Ground state of 30 particles with the Coulomb repulsion 1/r in a 2D harmonic trap

30 identical classical particles move in 2 dimensions, each with the energy U = ρ²/2 at distance ρ from the centre. Each of the 435 pairs adds v = 1/r, with r the straight-line distance. Enclose the lowest energy E₀ over all configurations.

Bounds are rounded outwards (lower ones down, upper ones up). Gaps come from the printed bounds.

The tangent in r² at r = 3.11 gives v ≥ 0.48231 − 0.016623r² (rounded outwards). As Σ_pairs r² ≤ 30 Σρ², each particle is left with U − 0.49869ρ² ≥ 0, and E₀ ≥ 209.8. A regular 30-gon at ρ = 2.56 has the distances 0.535, 1.065, 1.582, 2.082, 2.56, 3.009, 3.426, 3.805, 4.142, 4.434, 4.677, 4.869, 5.008, 5.092, 5.12. Unrounded, they give v = 1.87, 0.939, 0.632, 0.480, 0.391, 0.332, 0.292, 0.263, 0.241, 0.226, 0.214, 0.205, 0.200, 0.196, 0.195, with U = 3.2768, so E₀ ≤ 295.7.

The best of 600 numerical descents (5 mirror lines), with its particles grouped by ρ, and with distances and energies from the unrounded positions:
particles | ρ | azimuths φ (°) | nearest r | ΣU | Σv within
5 | 0.853 | 24 96 168 240 312 | 1.003 | 1.8197 | 8.0664
10 | 1.81 to 1.94 | 24 60 96 132 168 204 240 276 312 348 | 1.09 to 1.17 | 17.6039 | 20.5519
15 | 2.95 to 3.08 | 0 24 48 72 96 120 144 168 192 216 240 264 288 312 336 | 1.13 to 1.23 | 67.0685 | 33.8932
Pairs between rows add 28.2243 (1 with 2), 25.6305 (1 with 3), 56.6179 (2 with 3). The total, verified and rounded up, gives E₀ ≤ 259.477.

Let K(x, x′) = Σ_m K_m(ρ, ρ′) cos m(φ − φ′). If each K_m is a positive semidefinite form in a few functions of ρ, then Σ_ij K, with i = j included, is a sum of squares. Subtracting it and sharing the one-body terms among the pairs gives E₀ ≥ 435 min [v − 2K(x, x′) + W(x) + W(x′)] with W = [U − K(x, x)]/29. With functions adapted to the trial configuration above, a semidefinite program picks K at sampled positions, and the minimum is then bounded rigorously on small cells, and far out by the growth of U. Its dual, the relaxed optimum, is a pair distribution that no configuration need have. The table gives its (uncertified) particle count and mean ρ in zones cut midway between the rows above. Gaps are relative to 30a|v′(a)| = 26.1, with a = 1.15 the median nearest distance.
functions for m = 0, 1, … | relaxed optimum | lower bound | gap | seconds
4 2 2 1 1 1 | 3.91 at 0.59, 19.08 at 2.1, 7.01 at 3.05 | 246.6 | 49% | 5.3
5 3 3 2 2 2 1 1 | 6.19 at 1.01, 5.49 at 1.69, 18.32 at 2.79 | 254.14 | 20% | 5.5
7 5 4 4 3 3 3 2 2 1 1 1 1 | 3.81 at 0.78, 10.61 at 1.75, 15.58 at 2.93 | 258.41 | 4.1% | 8.8
9 7 7 6 6 5 5 4 4 3 3 3 2 2 2 1 1 1 | 5.6 at 0.9, 9.98 at 1.93, 14.42 at 3.01 | 259.309 | 0.64% | 13
11 9 9 8 8 8 7 7 6 6 5 5 4 4 4 3 3 3 2 2 2 1 1 1 | 4.82 at 0.83, 10.45 at 1.88, 14.73 at 3 | 259.356 | 0.46% | 63

A harmonic costs nothing on a thin ring where its own sum vanishes. On the trial's largest row, the unrounded angles give Σ_ij cos m(φ − φ′) = 0, 0, 0, 0, 3×10⁻⁵, 0, 0, 0, 0, 0.0001, 0, 0, 0, 0 for m = 1 to 14. Most of the best kernel's gap of 0.121 is lost in passing from sampled positions to whole cells.

The number n of particles with ρ < 2.4375 is 15 in the trial and 15.27 in the best kernel's relaxed optimum. Once n is fixed, pairs with two, one or no particles there can have separate minima. For n = 15 a new kernel gives 105 × 0.595671 + 225 × 0.596302 + 105 × 0.596857 ≥ 259.383. One more kernel is made for n = 0 to 14 together and one for n = 16 to 30 together (131 s in all), and each n takes the best bound from any kernel, the earlier ones included:
n | E, at least
0 to 12 | 259.534
13 | 259.479
14 | 259.424
15 | 259.383
16 | 259.385
17 | 259.403
18 | 259.421
19 | 259.439
20 | 259.457
21 | 259.476
22 to 30 | 259.494
Bounds above 259.477 rule out all but n = 14 to 21 for a ground state. In all, 259.383 ≤ E₀ ≤ 259.477, a gap of 0.36% against the tangent's 190%.